The saturation field of the extended Hubbard model of poly(p-phenylene vinylene)

An infinite chain of C8H6 units is modelled by one π orbital on each of the sites A, B, C, D, E, F, G, L (carbon). Each cell's bonds, with the far end's cell offset in brackets, are of four types:
  α: G–L, with t = 2.6
  β: A–B, A–F, C–D, D–E, with t = 2.4
  γ: B–C, E–F, with t = 2.4
  δ: D–G, L–A(1), with t = 2.2
Coordination numbers are 3 for A and D, and 2 for B, C, E, F, G and L.

  H = Σ_bonds [−t T_ij + V q_i q_j] + Σ_sites (U/2) q_i²,

with T_ij = Σ_σ (c†_iσ c_jσ + h.c.) and q_i = n_i − 1. Here V = 5 and U = 11. Energies are in eV. There is n = 1 electron per site. A field adds −ω times the total Sᶻ. What is the least ω = ω_c at which the state with all spins up is a ground state?

Bounds are rounded outwards (lower ones down, upper ones up), and Lanczos's values of Δ up. Percentages come from the printed bounds.

A lower bound on ω_c. The polarized state cannot hop, and is an eigenstate of H with energy 0 per site. If one flipped spin changes H by Δ, a dilute gas of them wins for ω < −Δ. Apply 2 S⁻_A − S⁻_B + S⁻_C − 2 S⁻_D + S⁻_E − S⁻_F + S⁻_G − S⁻_L, summed over the cells R with phase exp(ikR) at k = 0. Lanczos's recursion from this state has the diagonal elements 0, 6, ≈10.893, ≈10.868, ≈9.8914 and squared couplings 1838/35, ≈31.199, ≈40.178, ≈22.540. Numbers marked ≈ are rounded from exact fractions, which the later steps use. Two vectors give Δ = 3 − √(9 + 1838/35) ≤ −4.8431, and further ones −5.4829, −5.5991 and −5.6124.
A larger basis has every configuration, up to translation, that H reaches in a few steps from a flip within one site. With 140 of them, the lowest Δ is about −5.618 at k = 0, −5.612 at π/6, −5.595 at π/3, −5.567 at π/2, −5.533 at 2π/3, −5.500 at 5π/6 and −5.485 at π. At k = 0 the proved bounds are:
steps | configurations | ω_c is at least
1 | 26 | 4.8701
2 | 50 | 5.4951
3 | 74 | 5.6086
4 | 94 | 5.6168
6 | 140 | 5.6180
9 | 202 | 5.6181
Going on to 268 configurations adds nothing at this precision.
The flip can also fall apart. A hole at k = 0 changes H by at most 0.0411, and a distant down electron at k = 0 by at most 0.0411, which together prove nothing.

An upper bound. Spread the terms of one cell of H − ωSᶻ over equivalent places in a cluster operator h, or in several (I, II, …). The whole is then a positive sum of symmetric copies of these, so if all spins up is lowest in each, it is an exact ground state. The table has the least ω for which this was proved, with each type of term's total shared equally and with the shares optimized. In equal sharing, each of several clusters counts once for every symmetric copy that it has per cell. The equivalent sites are A ~ D, B ~ C ~ E ~ F and G ~ L. Sites are named by position, so B1 is site B of cell 1.
row | sites | bonds | equal weights | optimized | excess over 5.6181 | seconds
(a) | G0 L0; B0 C0; A0 B0; D0 G0 | 1α; 1γ; 1β; 1δ | 12.269 | 10.995 | 96% | 0.2
(b) | A0 B0 C0; D0 G0 L0 | 1β 1γ; 1α 1δ | 12.687 | 7.895 | 41% | 0.3
(c) | C0 D0 G0 L0; A0 B0 C0 F0 | 1α 1β 1δ; 2β 1γ | 10.228 | 7.003 | 25% | 0.6
(d) | C0 D0 G0 L0; A0 B0 C0 D0 | 1α 1β 1δ; 2β 1γ | 10.799 | 6.960 | 24% | 0.3
(e) | B0 C0 D0 G0 L0 | 1α 1β 1γ 1δ | 10.326 | 6.851 | 22% | 0.6
(f) | B0 C0 D0 E0 G0 L0 | 1α 2β 1γ 1δ | 7.770 | 6.076 | 8.2% | 2
(g) | B0 C0 D0 E0 F0 G0 L0 | 1α 2β 2γ 1δ | 8.377 | 5.834 | 3.8% | 4

Row (a), with sites numbered from 1 as listed, has bonds α 12 in I, γ 12 in II, β 12 in III and δ 12 in IV. At ω = 11, take
  h on I = −2.6 T_12 + 3.586(q_1² + q_2²)/2 + 5 q_1 q_2 − 11.916(Sᶻ_1 + Sᶻ_2)/2.
  h on II = −4.8 T_12 + 7.389(q_1² + q_2²)/2 + 10 q_1 q_2 − 22(Sᶻ_1 + Sᶻ_2)/2.
  h on III = −9.6 T_12 + 7.463 q_1² + 14.611 q_2² + 20 q_1 q_2 − 15.085 Sᶻ_1 − 22 Sᶻ_2.
  h on IV = −4.4 T_12 + 3.537 q_1² + 7.414 q_2² + 10 q_1 q_2 − 6.915 Sᶻ_1 − 10.084 Sᶻ_2.
All spins up has −5.958, −11, −18.5425 and −8.4995. With Sᶻ lower by ½, 1, 3/2, … the lowest levels exceed that by about 2.17, 0.003, 8.13, 11.92 on I; 4.39, 0.006, 15.39, 22.00 on II; 9.34, 0.009, 29.08, 37.09 on III; 4.55, 0.005, 13.68, 17.00 on IV. So ω_c ≤ 11. The table's 10.995 has a separate certificate, not shown, with less rounded coefficients.

Row (b) has bonds β 12, γ 23 in I and α 23, δ 12 in II. At ω = 7.9, take
  h on I = −9.6 T_12 − 4.8 T_23 + 7.463 q_1² + 24.203 q_2² − 2.203 q_3² + 20 q_1 q_2 + 10 q_2 q_3 − 10.937 Sᶻ_1 − 25.641 Sᶻ_2 − 5.959 Sᶻ_3.
  h on II = −2.6 T_23 − 4.4 T_12 + 3.537 q_1² + 12.238 q_2² − 1.238 q_3² + 5 q_2 q_3 + 10 q_1 q_2 − 4.863 Sᶻ_1 − 12.43 Sᶻ_2 − 3.37 Sᶻ_3.
All spins up has −21.2685 and −10.3315. The levels exceed that by about 0.006, 0.01, 0.43, 6.29, 34.91, 42.54 on I; 0.002, 0.004, 0.26, 3.38, 16.66, 20.66 on II. So ω_c ≤ 7.9. The table's 7.895 has a separate certificate.

Row (e) has bonds α 45, β 23, γ 12, δ 34. At ω = 6.86, take
  h = −2.6 T_45 − 9.6 T_23 − 4.8 T_12 − 4.4 T_34 + 11 q_3² − 2.062 q_1² + 24.062 q_2² + 10.558 q_4² + 0.442 q_5² + 5 q_4 q_5 + 20 q_2 q_3 + 10 q_1 q_2 + 10 q_3 q_4 − 13.72 Sᶻ_3 − 5.718 Sᶻ_1 − 21.722 Sᶻ_2 − 10.945 Sᶻ_4 − 2.775 Sᶻ_5.
All spins up has −27.44. The levels exceed that by about 0.009, 0.02, 0.31, 0.66, 2.05, 7.08, 15.44, 21.41, 47.78, 54.88. So ω_c ≤ 6.86. The table's 6.851 has a separate certificate.

Row (f) has bonds α 56, β 23 34, γ 12, δ 35. At ω = 6.08, take
  h = −2.6 T_56 − 8.59 T_23 − 1.01 T_34 − 4.8 T_12 − 4.4 T_35 + 11 q_3² − 0.053 q_1² + 21.284 q_2² + 0.769 q_4² + 11.723 q_5² − 0.723 q_6² + 5 q_5 q_6 + 10.377 q_2 q_3 + 9.623 q_3 q_4 + 10 q_1 q_2 + 10 q_3 q_5 − 12.16 Sᶻ_3 − 5.824 Sᶻ_1 − 17.167 Sᶻ_2 − 1.329 Sᶻ_4 − 9.203 Sᶻ_5 − 2.957 Sᶻ_6.
All spins up has −24.32. The levels exceed that by about 0.29, 0.006, 0.05, 0.01, 0.63, 1.47, 5.49, 8.74, 17.77, 21.76, 43.20, 48.64. So ω_c ≤ 6.08. The table's 6.076 has a separate certificate.

Row (g) is best, and equal weights reach only 7.77. Result: 5.6181 ≤ ω_c ≤ 5.834 eV. So no larger complex can lie more than 0.2159 per flip below the best of the trial states. The upper bound comes from row (g), by a separate certificate that is not shown.